Two-electron density-matrix bounds for AsS, (7e, 6o)

The bond length is set to 2.02 Å. H is the Coulomb Hamiltonian of 7 electrons in the 6 natural orbitals of a ²B₁ CASSCF/def2-TZVP solution, with 21 inner orbitals (12 a₁, 1 a₂, 4 b₁, 4 b₂) kept full. This finite model is defined by its integrals in double precision, and its lower bounds say nothing about the continuum.

Orbitals (C2v labels; main atomic weights):
1 (b₁): π; S 3p 74%, As 4p 25%
2 (a₁): σ; S 3p 58%, As 4p 39%
3 (b₂): π; S 3p 65%, As 4p 34%
4 (b₁): π*; As 4p 74%, S 3p 25%
5 (b₂): π*; As 4p 62%, S 3p 35%
6 (a₁): σ*; As 4p 44%, S 3p 31%

The determinant Φ with occupations |222100⟩ and unpaired spins up lies at −2631.7326 hartree. E is H's lowest doublet eigenvalue, in millihartree (mEh) from there, and −E will be called the correlation energy. How closely does each positivity condition bound E, and what does it forbid?

Energy bounds are rounded outwards (lower ones down, upper ones up). The gaps and percentages that follow come from the printed numbers, and are rounded down where marked ≥.

⟨H⟩ is linear in the one- and two-electron density matrices (the moments), so its minimum under conditions that every state obeys is a lower bound, here certified in interval arithmetic. The minimizing moments are called the optimum. With annihilators a, occupations n = a†a and their total N, ⟨B†B⟩ ≥ 0 for any linear combination B of monomials aa (D), a†a† (Q) or a†a (G). For aaa (T1) or a†aa (T2), the three-electron terms cancel in ⟨B†B + BB†⟩ ≥ 0. With S_z = S = 1/2, the sum rules are ⟨X(N↑ − 4)⟩ = ⟨X(N↓ − 3)⟩ = ⟨XS₊⟩ = 0 for X = 1 or a†a. They fix 6 ↑↑, 12 ↑↓ and 3 ↓↓ electron pairs, and 1, 6 and 3 hole pairs. The 276 distinct moments fill blocks of these sizes.
operators | A₁ | A₂ | B₁ | B₂
D, Q, ΔS_z = 0 | 12 | 8 | 8 | 8
D, Q, ΔS_z = ±1 | 3 | 4 | 4 | 4
G, ΔS_z = 0 | 24 | 16 | 16 | 16
G, ΔS_z = ±1 | 12 | 8 | 8 | 8
T1, ΔS_z = ±1/2 | 22 | 24 | 22 | 22
T1, ΔS_z = ±3/2 | 4 | 8 | 4 | 4
T2, ΔS_z = ±1/2 | 78 | 72 | 78 | 78
T2, ΔS_z = ±3/2 | 22 | 24 | 22 | 22

H couples Φ by V = 100 mEh to a function with occupations |220120⟩ that lies Δ = 419 above it, so those two alone reach about Δ/2 − √(V² + Δ²/4) = −23. Full CI (54 ²B₁ functions) gives a state Ψ with the leading weights |222100⟩ 0.927, |220120⟩ 0.029, |121210⟩ 0.015, |211111⟩ 0.012, |112201⟩ 0.0055, |202102⟩ 0.0047 and occupations 1.976, 1.969, 1.907, 1.023, 0.094, 0.032. Ψ proves E ≤ −59.866 and is numerically exact, so a lower bound's gap to that is its own slack. Among cheaper upper bounds, CISD (23 functions) gives −55.8, CISDT (44 functions) gives −57.3 and CISDTQ (53 functions) gives −59.711, with excitations counted by orbital occupations.

In the ladder, Pauli caps each spin orbital at one electron. An eigenvalue is the least value of a condition's mean square over B with coefficients of norm 1, and the last column has those below −10⁻⁵ of the next two conditions, at each optimum.
conditions | E ≥ | gap | gap over −E | seconds | eigenvalues
D | −1106 | 1046.134 | 1747% | 0.05 | Q −1.6, G −6.2
D+Pauli | −1087 | 1027.134 | 1716% | 0.05 | Q −0.98, G −3.3
DQ | −287 | 227.134 | 379% | 0.1 | G −0.90, T1 −0.27
DG | −65.09 | 5.224 | 8.7% | 0.1 | Q −0.032, T1 −0.025
DQG | −62.56 | 2.694 | 4.5% | 0.2 | T1 −0.0042, T2 −0.0060
DQG+T1 | −61.605 | 1.739 | 2.9% | 0.4 | T2 −0.0025
DQG+T2 | −60.094 | 0.228 | 0.38% | 1.7 | T1 −0.00002
DQG+T1+T2 | −60.094 | 0.228 | 0.38% | 1.7 | –

D alone lets orbital 3 [π] hold 2.70 electrons, and Pauli closes 1.8% of the D gap.

The D+Pauli optimum violates Q, for example on orbitals 2 [σ] and 3 [π]. Take B₁ = a†₂↑a†₂↓ and B₂ = a†₃↑a†₃↓.
rounded mean of | Ψ | D+Pauli
B₁†B₁ = (1−n₂↑)(1−n₂↓) = 1 − n₂↑ − n₂↓ + n₂↑n₂↓ | 0.006 | 0.859
B₂†B₂ = (1−n₃↑)(1−n₃↓) = 1 − n₃↑ − n₃↓ + n₃↑n₃↓ | 0.032 | 0.080
B₁†B₂ = a₂↓a₂↑a†₃↑a†₃↓ = a†₃↑a†₃↓a₂↓a₂↑ | 0.004 | −1.163
In the last column the cross term's size exceeds the Cauchy–Schwarz limit √(0.859×0.080) = 0.262. For B = B₁ + B₂, ⟨B†B⟩ = 0.859 + 0.080 − 2×1.163 = −1.387, against 0.046 in Ψ. In all, Q closes 78% of the D+Pauli gap. Imposing this 2×2 block alone gives E ≥ −1076, or 1.4% of the gain from Q. All of Q on these 2 orbitals gives E ≥ −1069, or 2.3% of that gain.

The DQ optimum violates G, for example on orbitals 2 [σ], 3 [π], 5 [π*] and 6 [σ*]. Take B₁ = a†₆↑a₂↑, B₂ = a†₅↓a₃↓ and B₃ = a†₂↓a₆↓.
rounded mean of | Ψ | DQ
B₁†B₁ = n₂↑(1−n₆↑) = n₂↑ − n₂↑n₆↑ | 0.983 | 0.868
B₂†B₂ = n₃↓(1−n₅↓) = n₃↓ − n₃↓n₅↓ | 0.954 | 0.866
B₃†B₃ = (1−n₂↓)n₆↓ = n₆↓ − n₂↓n₆↓ | 0.014 | 0.132
B₁†B₂ = a†₂↑a₆↑a†₅↓a₃↓ = −a†₂↑a†₅↓a₆↑a₃↓ | −0.014 | 0.000
B₁†B₃ = a†₂↑a₆↑a†₂↓a₆↓ = a†₂↑a†₂↓a₆↓a₆↑ | −0.073 | −0.346
B₂†B₃ = a†₃↓a₅↓a†₂↓a₆↓ = −a†₂↓a†₃↓a₆↓a₅↓ | 0.046 | 0.337
For B = B₁ − B₂ + 2B₃, the last column gives ⟨B†B⟩ = 0.868 + 0.866 + 4×0.132 − 2×0.000 − 4×0.346 − 4×0.337 = −0.470, against 1.545 in Ψ. In all, G closes 99% of the DQ gap. Imposing this 3×3 block alone gives E ≥ −277, or 4.5% of the gain from G. All of G on these 4 orbitals gives E ≥ −208.5, or 35% of that gain.

The DG optimum violates Q, for example on orbitals 1, 3 [π] and 4, 5 [π*]. Take B₁ = a†₃↓a†₅↑ and B₂ = a†₁↓a†₄↑.
rounded mean of | Ψ | DG
B₁†B₁ = (1−n₃↓)(1−n₅↑) = 1 − n₃↓ − n₅↑ + n₃↓n₅↑ | 0.011 | −0.001
B₂†B₂ = (1−n₁↓)(1−n₄↑) = 1 − n₁↓ − n₄↑ + n₁↓n₄↑ | 0.000 | −0.003
B₁†B₂ = a₅↑a₃↓a†₁↓a†₄↑ = a†₁↓a†₄↑a₅↑a₃↓ | 0.000 | −0.009
The last column's −0.003 for B₂ is already impossible, and the cross term makes it worse. For B = B₁ + B₂, ⟨B†B⟩ = −0.001 − 0.003 − 2×0.009 = −0.022, against 0.011 in Ψ. In all, Q closes 48% of the DG gap. Imposing this 2×2 block alone gives E ≥ −64.98, or 4.3% of the gain from Q. All of Q on these 4 orbitals gives E ≥ −64.12, or 38% of that gain.

The DQG optimum violates T1, for example on orbitals 3 [π] and 5 [π*]. For B = a₅↓a₅↑a₃↓ (braces are anticommutators), {B†, B} = n₃↓n₅↑n₅↓ + (1−n₃↓)(1−n₅↑)(1−n₅↓) = 1 − n₃↓ − n₅↑ − n₅↓ + n₃↓n₅↑ + n₃↓n₅↓ + n₅↑n₅↓ has the mean 0.001 in Ψ, but −0.002 in that optimum. In all, T1 closes 35% of the DQG gap. Imposing this inequality alone gives E ≥ −62.53, or 3.1% of the gain from T1. All of T1 on these 2 orbitals gives E ≥ −62.53, or 3.1% of that gain.

The DQG optimum violates T2, for example on orbitals 2 [σ], 5 [π*] and 6 [σ*]. For B = a†₅↓a₆↑a₂↑, {B†, B} = n₂↑(1−n₅↓)n₆↑ + (1−n₂↑)n₅↓(1−n₆↑) = n₅↓ − n₂↑n₅↓ + n₂↑n₆↑ − n₅↓n₆↑ has the mean 0.0011 in Ψ, but −0.0017 in that optimum. In all, T2 closes 92% of the DQG gap. Imposing this inequality alone gives E ≥ −62.54, or 0.8% of the gain from T2. All of T2 on these 3 orbitals gives E ≥ −62.42, or 5.7% of that gain.

The DQG+T1 optimum violates T2, for example on orbitals 2 [σ], 3 [π], 5 [π*] and 6 [σ*]. Take B₁ = a†₅↓a₆↑a₃↑ and B₂ = a†₆↓a₆↑a₂↑.
rounded mean of | Ψ | DQG+T1
{B₁†, B₁} = n₃↑(1−n₅↓)n₆↑ + (1−n₃↑)n₅↓(1−n₆↑) = n₅↓ − n₃↑n₅↓ + n₃↑n₆↑ − n₅↓n₆↑ | 0.03894 | 0.04244
{B₂†, B₂} = n₂↑n₆↑(1−n₆↓) + (1−n₂↑)(1−n₆↑)n₆↓ | 0.00112 | 0.00065
{B₁†, B₂} = −[n₆↑ + (1−n₆↑)]a†₃↑a†₆↓a₅↓a₂↑ = −a†₃↑a†₆↓a₅↓a₂↑ | −0.00498 | −0.00574
In the last column the cross term's size exceeds the Cauchy–Schwarz limit √(0.04244×0.00065) = 0.00525. For B = B₁ + 6B₂, ⟨B†B + BB†⟩ = 0.04244 + 36×0.00065 − 12×0.00574 = −0.00304, against 0.01950 in Ψ. In all, T2 closes 87% of the DQG+T1 gap. Imposing this 2×2 block alone gives E ≥ −61.603, or 0.1% of the gain from T2. All of T2 on these 4 orbitals gives E ≥ −61.522, or 5.5% of that gain.

The optima's moments, here and above, are uncertified. In this selection, n with no arrow counts both spins, and S is an orbital's spin.
rounded mean of | Ψ | DQG+T1+T2 | DQG+T1 | DQG | DQ
n₁ | 1.976 | 1.975 | 1.973 | 1.972 | 1.842
n₂ | 1.969 | 1.968 | 1.967 | 1.965 | 1.737
n₃ | 1.907 | 1.906 | 1.901 | 1.898 | 1.733
n₄ | 1.023 | 1.023 | 1.024 | 1.021 | 1.150
n₅ | 0.094 | 0.095 | 0.101 | 0.108 | 0.274
n₆ | 0.032 | 0.033 | 0.034 | 0.035 | 0.264
a†₅↑a†₅↓a₃↓a₃↑ | −0.167 | −0.167 | −0.173 | −0.179 | −0.344
a†₆↑a†₆↓a₂↓a₂↑ | −0.073 | −0.074 | −0.076 | −0.080 | −0.346
a†₅↑a†₅↓a₁↓a₁↑ | −0.019 | −0.019 | −0.017 | −0.018 | −0.008
S₃·S₅ | −0.018 | −0.017 | −0.018 | −0.016 | −0.004
S₂·S₆ | −0.013 | −0.012 | −0.014 | −0.014 | 0.000

So −60.094 ≤ E ≤ −59.866. CISD provably holds at least 55.8/62.56 ≥ 89.1% of the correlation energy by DQG, and 55.8/60.094 ≥ 92.8% by DQG+T1+T2.